The scattering length of the potential e^(−r) + e^(−3r/2) in the s wave, bounded by its Born series

In the continuum in three dimensions, H = −∇² + g v(r) (ħ = 1, mass ½), with v(r) = e^(−r) + e^(−3r/2). At zero energy and ℓ = 0 the radial function R approaches 1 − a/r. How tightly do N Born terms confine a at g = 1.5 and g = −0.8, and what changes with v multiplied by e^(−r)?

Bounds are rounded outwards (lower ones down, upper ones up), as is the limit on the eigenvalues x, but coefficients in formulas go to the nearest. Percentages, except shares of μ, come from the printed numbers.

Expand r R = Σ(−g)ⁿfₙ from the free solution f₀ = r. Later orders are bounded and solve −fₙ₊₁″ = v fₙ with fₙ₊₁(0) = 0. Then a = m₀g − m₁g² + m₂g³ − …, with mₙ = fₙ₊₁(∞).

v f₀ = r e^(−r) + r e^(−3r/2)
f₁ = 70/27 − (2 + r)e^(−r) − (16/27 + 4r/9)e^(−3r/2)
m₀ = 70/27 ≈ 2.592593
v f₁ = 70e^(−r)/27 + 70e^(−3r/2)/27 − (2 + r)e^(−2r) − (70/27 + 13r/9)e^(−5r/2) − (16/27 + 4r/9)e^(−3r)
f₂ = 279011/121500 − 70e^(−r)/27 − 280e^(−3r/2)/243 + (3/4 + r/4)e^(−2r) + (2024/3375 + 52r/225)e^(−5r/2) + (8/81 + 4r/81)e^(−3r)
m₁ = 279011/121500 ≈ 2.296387
v f₂ = 279011e^(−r)/121500 + 279011e^(−3r/2)/121500 − 70e^(−2r)/27 − 910e^(−5r/2)/243 − (391/972 − r/4)e^(−3r) + (18221/13500 + 433r/900)e^(−7r/2) + (7072/10125 + 568r/2025)e^(−4r) + (8/81 + 4r/81)e^(−9r/2)
f₃ = 905144249/405076140 − 279011e^(−r)/121500 − 279011e^(−3r/2)/273375 + 35e^(−2r)/54 + 728e^(−5r/2)/1215 + (229/8748 − r/36)e^(−3r) − (153527/1157625 + 433r/11025)e^(−7r/2) − (2123/40500 + 71r/4050)e^(−4r) − (352/59049 + 16r/6561)e^(−9r/2)
m₂ ≈ 2.234504
m₃ ≈ 2.204056, m₄ ≈ 2.179237, m₅ ≈ 2.155666, m₆ ≈ 2.132533

These are moments of a positive measure μ on the eigenvalues x of the Birman–Schwinger kernel K = √v (−∇²)⁻¹ √v, and a = ∫ g dμ/(1 + gx). Here Tr K = 13/9 ≈ 1.4444 and Tr K² = 4153/4050 ≈ 1.0254, which exceeds each x², so 0 < x < 1/0.98. For g > −0.98, Jensen's inequality for dμ shows that (70g/27)/(1 + 279011g/315000) is below a for repulsion and above it for attraction. For x dμ it gives a ≤ 70g/27 − (279011g²/121500)/(1 + 0.973052g). For (1 − 0.98x)dμ, whose mean is (m₁ − 0.98m₂)/(m₀ − 0.98m₁) ≈ 0.311495, it gives a ≥ 0.492466g/(1 + 0.311495g) + 2.10013g/(1 + 50g/49). With m₀m₂ − m₁² ≈ 0.51977, m₀m₃ − m₁m₂ ≈ 0.58293 and m₁m₃ − m₂² ≈ 0.068358, the two-point Gauss rule sharpens the first formula to (70g/27 + 0.611292g²)/(1 + 1.12153g + 0.131517g²). Decimals are shown rounded, while these formulas, the Born sums and the bounds use unrounded ones. The tables use such rules for N moments, fixing nodes at the ends of the range as needed (Radau, Lobatto), and gaps are relative to a as found by direct integration.

At g = 1.5 the series diverges, its radius being below m₀/m₁ ≈ 1.129:
N | Born sum | lower | upper | gap
1 | 3.889 | 1.53 | 3.89 | 133%
2 | −1.278 | 1.670 | 1.848 | 10%
3 | 6.263 | 1.748 | 1.789 | 2.3%
4 | −4.895 | 1.76760 | 1.7764 | 0.50%
5 | 11.65 | 1.76801 | 1.768573 | 0.032%
6 | −12.90 | 1.7684997 | 1.768542 | 0.0024%
Direct integration (uncertified) gives 1.7685019, so the upper bound has 90% of the slack at N = 4.

At g = −0.8 the sector has no bound state, since 0.8 < 0.98:
N | Born sum | lower | upper | gap
1 | −2.074 | −11.30 | −2.07 | 102%
2 | −3.544 | −10.08 | −7.11 | 33%
3 | −4.688 | −9.68 | −8.70 | 11%
4 | −5.591 | −9.39 | −9.001 | 4.3%
5 | −6.305 | −9.058 | −9.01345 | 0.49%
6 | −6.870 | −9.0165 | −9.014035 | 0.027%
7 | −7.317 | −9.014096 | −9.01404656 | 0.00055%
Direct integration (uncertified) gives −9.01404684, so the four-term sum misses by 38% and the Gauss rule by 0.14%.

With v multiplied by e^(−r):
v f₀ = r e^(−2r) + r e^(−5r/2)
f₁ = 189/500 − (1/4 + r/4)e^(−2r) − (16/125 + 4r/25)e^(−5r/2)
m₀ = 189/500 = 0.378
v f₁ = 189e^(−2r)/500 + 189e^(−5r/2)/500 − (1/4 + r/4)e^(−4r) − (189/500 + 41r/100)e^(−9r/2) − (16/125 + 4r/25)e^(−5r)
f₂ = 5610221/58320000 − 189e^(−2r)/2000 − 189e^(−5r/2)/3125 + (3/128 + r/64)e^(−4r) + (2521/91125 + 41r/2025)e^(−9r/2) + (24/3125 + 4r/625)e^(−5r)
m₁ = 5610221/58320000 ≈ 0.09619721
m₂ ≈ 0.02677215, m₃ ≈ 0.007546236
Now Tr K = 41/100 = 0.41 and Tr K² = 135361/1620000 ≈ 0.083556, so 0 < x < 1/3.4. For g > −3.4, 0.0777871g/(1 + 0.101550g) + 0.300213g/(1 + 5g/17) ≤ a ≤ 189g/500 − 0.0961972g²/(1 + 0.278305g). At g = 1.5 that is 0.41372 ≤ a ≤ 0.41431, around the integrated 0.4140782, a gap of 0.14% instead of 2.3%. The Gauss rule (189g/500 + 0.0247460g²)/(1 + 0.319955g + 0.0105997g²) gives a ≥ 0.4140747. Numerically, the largest x is 1/3.538 instead of 1/1.011, and its share of μ 88% again.